Barta's bound for the XXZ model on a 16-site fragment of the face-centred cubic lattice

For 16 spins 1/2, H = Σ (−SᵢˣSⱼˣ − SᵢʸSⱼʸ + 2 SᵢᶻSⱼᶻ) over 29 bonds: 1–3, 1–5, 1–6, 2–4, 2–6, 2–7, 3–5, 3–6, 4–6, 4–9, 6–7, 6–9, 7–8, 7–9, 7–10, 8–10, 8–11, 8–13, 9–10, 10–11, 10–15, 11–13, 11–14, 11–15, 11–16, 12–14, 12–16, 13–15, 14–16. Bound the lowest energy E with total Sᶻ = 0, and the step from E to the lowest energy with Sᶻ = 1.

Bounds are rounded outwards (lower ones down, upper ones up) unless marked “about”, and the stars' minima are rounded down. Errors and the step's range come from the printed bounds.

Every exchange element is −1/2, though the graph has odd loops, so E ≥ min Hψ/ψ for any ψ > 0 on the 12,870 configurations with 8 spins down. If a counts antiparallel bonds, ψ = 1 has Hψ/ψ = 14.5 − 1.5a. As a is at most 22 and averages 29×2×8×8/(16×15) = 232/15, −18.5 ≤ E ≤ −8.700.

Take ψ = tᵃ with t = 1.36. Exchanging an antiparallel bond's spins adds −½t^(the change in a) to the diagonal energy. The worst configuration at each a:
a | configurations | down spins of the worst | Hψ/ψ
22 | 8 | {1,3,4,7,10,11,12,13} | −7.5 − ½(9t⁻¹ + 4t⁻² + 7t⁻³ + t⁻⁴ + t⁻⁵) ≥ −13.536
21 | 48 | {1,2,3,9…13} | −6.5 − ½(1 + 12t⁻¹ + 6t⁻² + 2t⁻³) ≥ −13.432
20 | 252 | {1,2,5,9…13} | −5.5 − ½(2t + 3 + 9t⁻¹ + 5t⁻² + t⁻³) ≥ −13.220
19 | 806 | {1,3,4,9…13} | −4.5 − ½(t³ + 2t² + 1 + 11t⁻¹ + 3t⁻² + t⁻³) ≥ −13.162
18 | 1504 | {1,4,5,9…13} | −3.5 − ½(t³ + 3t² + 3t + 1 + 6t⁻¹ + 3t⁻² + t⁻³) ≥ −13.288
17 | 2016 | {1,3,4,8,10,11,12,15} | −2.5 − ½(t⁴ + 2t³ + 4t + 2 + 8t⁻¹) ≥ −13.388
16 | 2212 | {2,5,6,7,8,12,13,14} | −1.5 − ½(t⁴ + 2t³ + 3t² + 3t + 2 + 5t⁻¹) ≥ −13.379
15 | 1968 | {1,2,6,7,8,12,13,14} | −0.5 − ½(t⁴ + 2t³ + 4t² + 6t + 2) ≥ −13.506
14 | 1528 | {1,5,7,8,9,10,12,14} | 0.5 − ½(2t⁴ + 4t³ + 2t² + 4t + 2) ≥ −13.522
13 | 1100 | {1,2,3,6,7,8,12,13} | 1.5 − ½(3t⁴ + 4t³ + 2t² + 4t) ≥ −13.233
12 | 660 | {1,3,6…10,12} | 2.5 − ½(t⁵ + 3t⁴ + 4t³ + 4t) ≥ −12.709
11 | 380 | {2,4,6,7,9,12,13,14} | 3.5 − ½(3t⁵ + t⁴ + 2t³ + 2t + 2 + t⁻¹) ≥ −10.433
10 | 156 | {2,4,6,7,8,9,12,13} | 4.5 − ½(2t⁵ + 2t⁴ + 2t³ + t² + 3t) ≥ −9.054
9 | 116 | {2,4,6,7,9,10,12,15} | 5.5 − ½(4t⁵ + 2t³ + t² + 2t) ≥ −8.606
8 | 66 | {2,4,6…10,12} | 6.5 − ½(3t⁵ + 2t⁴ + t³ + 2t) ≥ −6.518
7 | 44 | {1,3,5,8,10,11,13,15} | 7.5 − ½(6t⁵ + t⁴) ≥ −8.169
6 | 4 | {1,2,3,4,6,7,9,10} | 8.5 − ½(2t⁵ + t² + 3t) ≥ 0.882
3 | 2 | {1…7,9} | 11.5 − ½(2t⁵ + t⁴) ≥ 5.136
So E ≥ −13.536. Raising t worsens the row a = 14, and lowering it a = 22. Numerically, those values of a hold 0.30% and 7.1% of the true state's weight.

For comparison, a star of d bonds with Sᶻ = m has its lowest level at −Δ/4 − ½√((d+1)²/4 + (Δ² − 1)m²) if |m| ≤ (d − 1)/2, where Δ = 2 is the zz coupling. Its polarized states, at Δd/4, lie higher. H is half the sum of the stars of 2, 3, 4, 5 and 6 bonds around every site, with the minima −0.5 − ½√(1.5² + 3×0.5²), −0.5 − ½√(2² + 3×1²), −0.5 − ½√(2.5² + 3×1.5²), −0.5 − ½√(3² + 3×2²) and −0.5 − ½√(3.5² + 3×2.5²), so E ≥ ½(−2×1.367 − 8×1.823 − 2×2.303 − 2×2.792 − 2×3.284) = −17.038.

The eigenvector certifies −12.17133 ≤ E ≤ −12.17132. Barta's and Rayleigh's bounds, each optimized, with parameters counted after symmetry and errors relative to that upper end:
  tᵃ (1 parameter): −13.532 (11%) and −11.737 (3.6%)
  a factor per bond (13 parameters): −13.045 (7.2%) and −11.920 (2.1%)
  + pairs at distance 2 (26 parameters, 0.3 s): −12.622 (3.7%) and −12.107 (0.53%)
  + all pairs (43 parameters, 0.3 s): −12.506 (2.7%) and −12.1614 (0.082%)
Rayleigh's best t is about 1.575, and at its unrounded value Barta's bound is about −24.6.

With 7 spins down, such functions give [−12.211, −11.747]. So by them alone the step lies between −12.211 + 12.1614 = −0.0496 and −11.747 + 12.506 = 0.759, which doesn't even show its sign. That sector's eigenvector certifies [−11.76326, −11.76325], and the two eigenvectors narrow the difference to [0.40806, 0.40808].